⁵²Cr in Elliott's model with Majorana exchange and spin–orbit coupling: Casimir bounds

⁵²Cr is modelled as four protons and eight neutrons in the pf shell, a finite basis of ten oscillator orbitals, outside ⁴⁰Ca. In MeV,
H = −0.02 Q·Q − 0.5 M − 2 Σl·s,
where Q = Σ √(16π/5) r²Y₂ is Elliott's quadrupole operator within the shell (oscillator length 1), M sums the exchange of positions over all pairs, and Σl·s is the spin–orbit coupling. Bound the ground-state energy E.

Bounds are rounded outwards (lower ones down, upper ones up). Gaps come from the printed numbers.

E is at least the sum of the terms' separate minima, which group theory bounds. Q·Q = 4C − 3L(L + 1) ≤ 4C, with the SU(3) Casimir C = λ² + μ² + λμ + 3λ + 3μ. The orbital symmetry is a Young diagram of 12 boxes, with at most four columns (for the four spin–isospin states), the first two holding at least 8. Its greatest C comes from giving its rows to orbitals (n_z, n_x, n_y) in an extreme order, with λ = Σ(n_z − n_x) and μ = Σ(n_x − n_y). For [4 4 2 2],
4·(3,0,0) + 4·(2,1,0) + 2·(2,0,1) + 2·(1,2,0) = (26, 8, 2), so (λ, μ) = (18, 6) and C = 540.
Another order gives 4·(3,0,0) + 4·(2,1,0) + 2·(1,2,0) + 2·(0,3,0) = (22, 14, 0), so (λ, μ) = (8, 14) and C = 438.
M is fixed by the diagram, as pairs in a row minus pairs in a column: 14 − 14 = 0.
The best eight of the 30 diagrams are:
diagram | quanta | (λ, μ) | C | M | −0.08 C − 0.5 M
[4 4 2 2] | (26, 8, 2) | (18, 6) | 540 | 0 | −43.2
[4 4 2 1 1] | 4·(3,0,0) + 4·(2,1,0) + 2·(2,0,1) + (1,2,0) + (1,1,1) = (26, 7, 3) | (19, 4) | 522 | −2 | −40.76
[4 3 3 2] | 4·(3,0,0) + 3·(2,1,0) + 3·(2,0,1) + 2·(1,2,0) = (26, 7, 3) | (19, 4) | 522 | −2 | −40.76
[4 3 3 1 1] | 4·(3,0,0) + 3·(2,1,0) + 3·(2,0,1) + (1,2,0) + (1,1,1) = (26, 6, 4) | (20, 2) | 510 | −4 | −38.8
[4 3 2 2 1] | 4·(3,0,0) + 3·(2,1,0) + 2·(2,0,1) + 2·(1,2,0) + (1,1,1) = (25, 8, 3) | (17, 5) | 465 | −6 | −34.2
[4 4 1 1 1 1] | 4·(3,0,0) + 4·(2,1,0) + (2,0,1) + (1,2,0) + (1,1,1) + (1,0,2) = (25, 7, 4) | (18, 3) | 450 | −6 | −33
[4 3 2 1 1 1] | 4·(3,0,0) + 3·(2,1,0) + 2·(2,0,1) + (1,2,0) + (1,1,1) + (1,0,2) = (25, 6, 5) | (19, 1) | 441 | −9 | −30.78
[3 3 3 3] | 3·(3,0,0) + 3·(2,1,0) + 3·(2,0,1) + 3·(1,2,0) = (24, 9, 3) | (15, 6) | 414 | −6 | −30.12

Next, l·s is 3/2 in f7/2, 1/2 in p3/2, −1 in p1/2 and −2 in f5/2. Filling in that order with protons and with neutrons, Σl·s ≤ [4·(3/2)] + [8·(3/2)] = 18. Together, E ≥ −43.2 − 2·18 = −79.2 MeV.

The density-matrix conditions DQG (⟨O†O⟩ ≥ 0 for O quadratic in the nucleon operators) and T1, T2 (⟨O†O + OO†⟩ ≥ 0 for cubic O), averaged over isospin with ⟨T²⟩ ≥ 6, treat the terms together. The caps Q·Q ≤ 2160, M ≤ 0 and Σl·s ≤ 18 can be added to them. Gaps to the best upper bound are shares of the quadrupole energy's cap, 43.2 MeV, and the relaxations' means are uncertified.
method | bound | gap | ⟨Q·Q⟩ | ⟨M⟩ | ⟨Σl·s⟩ | time
separate minima | ≥ −79.20 | 64% | – | – | – | –
DQG | ≥ −70.63 | 44% | 2889.54 | −0.05 | 6.43 | 0.2 s
DQG, caps | ≥ −66.40 | 35% | 2160.00 | −1.93 | 12.08 | 0.2 s
DQG, T1, T2 | ≥ −58.76 | 17% | 2136.99 | −0.67 | 8.17 | 23 s
DQG, T1, T2, caps | ≥ −58.76 | 17% | 2136.99 | −0.67 | 8.17 | 31 s
Hartree–Fock | ≤ −51.42 | – | 1673.01 | −3.91 | 9.96 | 0.2 s

The DQG optimum exceeds Q·Q's cap by 729.54. Adding one cap alone raises its bound to −66.40 for Q·Q, and the others change nothing to these digits. With T1 and T2, the caps add nothing to these digits. In the best trial state, the terms fall short of their caps by 0.02·(2160 − 1673.01) ≈ 9.74 MeV (Q·Q), 0.5·(0 − (−3.91)) ≈ 1.96 MeV (M) and 2·(18 − 9.96) ≈ 16.08 MeV (Σl·s). In all, −58.76 ≤ E ≤ −51.42 MeV, with the lower bound from the row for DQG, T1 and T2, whose own certificate isn't printed. Since no other term can pass its cap, the ground state has ⟨Q·Q⟩ ≥ (51.42 − 0.5·0 − 2·18)/0.02 ≥ 771.